Nine quantum particles joined as a 3 × 3 grid: bounds from springs

Nine distinguishable particles of mass 1, except that number 9 has mass 4, move in the three-dimensional continuum at zero total momentum. They are bonded along 12, 14, 23, 25, 36, 45, 47, 56, 58, 69, 78, 89, and H = Σpᵢ²/2mᵢ + Σ_bonds v(r), with ħ = 1. Bound the ground-state energy E for v = −1/r and v = r.

Bounds are rounded outwards (lower ones down, upper ones up), and the constants in their formulas in the safe direction. Percentages come from the printed numbers.

If the kinetic energy is at least Σap², with each p conjugate to its bond, then E is at least the sum of the lowest levels e(a) of ap² + v. The naive split divides each particle's 1/2m equally among its bonds. Any springs kr²/2 on the bonds give a split that wastes nothing: if their ground state has ⟨r²⟩ = (3/2)D on a bond, then a = kD²/2 and p = Σₗ⟨rₗ·r⟩pₗ/⟨r²⟩ (optimized Hall–Post). In the tables D, a and e are rounded down in turn, and sums count each bond of a row. For k = 1 the normal modes' z = ω² solve (z − 1)(z − 3)(z − 4)(2z⁵ − 29z⁴ + 151z³ − 346z² + 333z − 96) = 0, and are 0.487, 1, 1.62, 2.79, 3, 3.69, 4, 5.92, so Σω = ΣD ≈ 12.73.
bonds | naive a | D | a
12, 14 | 1/4 + 1/6 = 5/12 | 1.15057 | 0.66190
23, 47 | 1/6 + 1/4 = 5/12 | 1.15028 | 0.66157
25, 45 | 1/6 + 1/8 = 7/24 | 1.02894 | 0.52935
36, 78 | 1/4 + 1/6 = 5/12 | 1.14287 | 0.65307
56, 58 | 1/8 + 1/6 = 7/24 | 1.02435 | 0.52464
69, 89 | 1/6 + 1/16 = 11/48 | 0.86560 | 0.37463

For v = −1/r, scaling gives e(a) = −0.25/a. The best springs obey k ∝ 1/D^(3/2), solved by iteration (0.09 s) and rounded.
bond | naive e | e at k = 1 | tuned k | D | a | e
12 (×2) | −0.6000 | −0.3778 | 0.34 | 1.9201 | 0.6267 | −0.3990
23 (×2) | −0.6000 | −0.3779 | 0.36 | 1.8487 | 0.6151 | −0.4065
25 (×2) | −0.8572 | −0.4723 | 0.49 | 1.5112 | 0.5595 | −0.4469
36 (×2) | −0.6000 | −0.3829 | 0.4 | 1.7305 | 0.5989 | −0.4175
56 (×2) | −0.8572 | −0.4766 | 0.61 | 1.3073 | 0.5212 | −0.4797
69 (×2) | −1.0910 | −0.6674 | 1 | 0.9383 | 0.4402 | −0.5680
Summing over bonds gives E ≥ −9.2108 (naive), −5.5098 (k = 1) and −5.4352 (tuned k). Parabolas α + 0.129 kr²/2 that touch v lie above it, so envelope theory gives Σα + (3/2)Σω ≤ −7.2496 + 13.4611 × √0.129, and E ≤ −2.4148. A Gaussian with variances sD has ⟨H⟩ ≤ 3.3653/s − 7.8793/√s, so E ≤ −4.6120 at s = 0.73. Write it as exp(−ρ²/4s). Any function of this hyperradius ρ sees at most −0.56089∇² − 37.379/ρ in 24 dimensions, the operator that reproduces those terms, so E ≤ −4.7089.
Thus −5.4352 ≤ E ≤ −4.7089. Relative to the best upper bound, the three splits fall short by 96%, 17% and 15%, and the envelope misses by 49%. Tuning the springs closes 9% of the gap left at k = 1.

For v = r, scaling gives e(a) ≥ 2.3381 a^(1/3). The best springs obey k ∝ 1/√D, solved by iteration (0.08 s) and rounded.
bond | naive e | e at k = 1 | tuned k | D | a | e
12 (×2) | 1.746 | 2.03763 | 0.84 | 1.24970 | 0.65593 | 2.03149
23 (×2) | 1.746 | 2.03730 | 0.84 | 1.24728 | 0.65339 | 2.02886
25 (×2) | 1.550 | 1.89137 | 0.9 | 1.09329 | 0.53787 | 1.90146
36 (×2) | 1.746 | 2.02853 | 0.85 | 1.22959 | 0.64255 | 2.01758
56 (×2) | 1.550 | 1.88574 | 0.91 | 1.07214 | 0.52301 | 1.88379
69 (×2) | 1.430 | 1.68550 | 1 | 0.87980 | 0.38702 | 1.70388
Summing over bonds gives E ≥ 19.536 (naive), 23.13214 (k = 1) and 23.13412 (tuned k). Parabolas α + 0.829 kr²/2 that touch v lie above it, so envelope theory gives Σα + (3/2)Σω ≤ 8.164 + 17.947 × √0.829, and E ≤ 24.505. A Gaussian with variances sD has ⟨H⟩ ≤ 4.4866/s + 20.307 √s, so E ≤ 23.201 at s = 0.58. Functions of its hyperradius see at most −0.74777∇² + 4.1886 ρ in 24 dimensions, so E ≤ 23.191.
Thus 23.13412 ≤ E ≤ 23.191. Relative to the best upper bound, the three splits fall short by 16%, 0.25% and 0.25%, and the envelope misses by 5.7%. Tuning the springs closes 3% of the gap left at k = 1.